Is there a gap in a qubit chain with the move 011 ↔ 110?

Each site of an infinite chain has the states |0⟩, |1⟩, and H = Σhᵢ, where hᵢ acts on 3 consecutive sites as P₁, the projector on
P₁: 3|011⟩ − |110⟩
Bound Δ, the infimum of the positive spectrum over all finite defects and domain walls between zero-energy states.

All bounds are rounded outwards (lower ones down, upper ones up). The percentage width comes from the printed bounds, as does the percentage after “at least”, which is rounded down.

The moves conserve the count N(1). Up to period 3, the repeating patterns on which no term acts are 0, 1, 01 and 001.

Upper bounds. H maps a finite defect in such patterns only to other shapes and positions of it, and any positive level among these is at least Δ (z is the Bloch phase per step, tried at ±1). A search of hundreds of defects for low levels gave this example:
- …111 0 111… only hops, in steps of 2. On it 10H = 10 − 3z − 3z⁻¹. At z = 1 this is 2/5.

On 4 sites, h₁+h₂ splits the strings on which it acts into connected classes:
0011 0110 1100: [[9,−3,0], [−3,10,−3], [0,−3,1]]/10, eigenvalues 0, 7/10, 13/10
0111 1101 (and 1 more with this spectrum): [[9,−3], [−3,1]]/10, eigenvalues 0, 1

On 5 sites, h₁+h₂+h₃ has these classes:
00011 00110 01100 11000: [[9,−3,0,0], [−3,10,−3,0], [0,−3,10,−3], [0,0,−3,1]]/10, characteristic polynomial x(x − 1)(50x² − 100x + 41), eigenvalues 0, (10 − 3√2)/10, 1, (10 + 3√2)/10
00111 01101 11001 (and 3 more with this spectrum): [[9,−3,0], [−3,10,−3], [0,−3,1]]/10, eigenvalues 0, 7/10, 13/10
10111 11101: [[9,−3], [−3,1]]/10, eigenvalues 0, 1

On 6 sites, h₁+h₂+h₃+h₄ has these lowest classes:
000011 000110 001100 011000 110000: [[9,−3,0,0,0], [−3,10,−3,0,0], [0,−3,10,−3,0], [0,0,−3,10,−3], [0,0,0,−3,1]]/10, characteristic polynomial x(100x² − 170x + 61)(100x² − 230x + 121), eigenvalues 0, (17 − 3√5)/20, (23 − 3√5)/20, (17 + 3√5)/20, (23 + 3√5)/20
000111 001101 011001 110001 (and 3 more with this spectrum): [[9,−3,0,0], [−3,10,−3,0], [0,−3,10,−3], [0,0,−3,1]]/10, characteristic polynomial x(x − 1)(50x² − 100x + 41), eigenvalues 0, (10 − 3√2)/10, 1, (10 + 3√2)/10

A short certificate, checked exactly, is M = (1/2){h₁,h₂} + (1/2){h₂,h₃} + {h₁,h₃} + (3/10)h₁ + (3/20)h₂ + (3/10)h₃ ≥ 0, with h² = h. The anticommutators have total weight 1 at each distance up to 2, as in H², and farther terms commute and have products ≥ 0. So the translates of M add up to at most H² − (1/4)H, and Δ ≥ 1/4. On each class of connected states on which a term acts, M is
00011 00110 01100 11000: [[54,−45,9,0], [−45,51,−39,9], [9,−39,75,−21], [0,9,−21,6]]/200, eigenvalues 0 (×2), 3/10, 63/100
00111 01101 11001 (and 1 more with this spectrum): [[27,−36,9], [−36,75,−21], [9,−21,6]]/200, characteristic polynomial x(40000x² − 21600x + 819), eigenvalues 0, 0.0410, 0.499
01011 01110 11010 (and 1 more with this spectrum): [[27,−36,9], [−36,48,−12], [9,−12,3]]/100, eigenvalues 0 (×2), 39/50
10111 11101: [[27,−9], [−9,3]]/200, eigenvalues 0, 3/20

Lower bounds. Let εₘ be the least nonzero level of m consecutive terms with open ends. Terms more than 2 apart commute, so their products are ≥ 0, and ‖h‖ ≤ 1. Squaring the block and adding its translates, as Knabe did, then gives Δ ≥ (mεₘ − 2²)/(m − 2), which no length below makes positive. More flexibly, a semidefinite program makes Σᵢⱼhᵢhⱼ/(m − |i − j|) − γΣhᵢ/m + Y⊗1 − 1⊗Y ≥ 0 on the block, where Y acts on the excited states of m − 1 terms, within each class of strings that they connect. Over all translates Y cancels and only distant products are missing, so H² ≥ γH and Δ ≥ γ.
m | largest matrix | εₘ ≥ | in the class of | unknowns in Y | γ | seconds
3 | 4 | 0.5757 | 00011 | 5 | 0.399999 | 0.03
4 | 6 | 0.5145 | 000011 | – | not run | 0.01
5 | 10 | 0.4803 | 0000011 | – | not run | 0.02
6 | 15 | 0.4594 | 00000011 | – | not run | 0.05
7 | 21 | 0.4456 | 000000011 | – | not run | 0.08
8 | 35 | 0.4361 | 0000000011 | – | not run | 0.1
9 | 56 | 0.4293 | 00000000011 | – | not run | 0.2

What mattered at m = 3. Each version of that inequality is limited by a worst block state (uncertified), whose products at distance 0, 1, … add up to about the best γ, in units of its energy. With Y = 0 it has 50, ≈0, 50% of its energy on successive terms (averaged over degenerate states), whereas Y forces equal shares.
version | products by distance | γ
Y = 0 | 1.0000, ≈0, −0.9000 | 0.0999
full | 1.000, −0.263, −0.337 | 0.399999

So 0.399999 ≤ Δ ≤ 2/5, a width of under 0.001% of the upper bound. The level ε₉ exceeds Δ by at least 7.3%.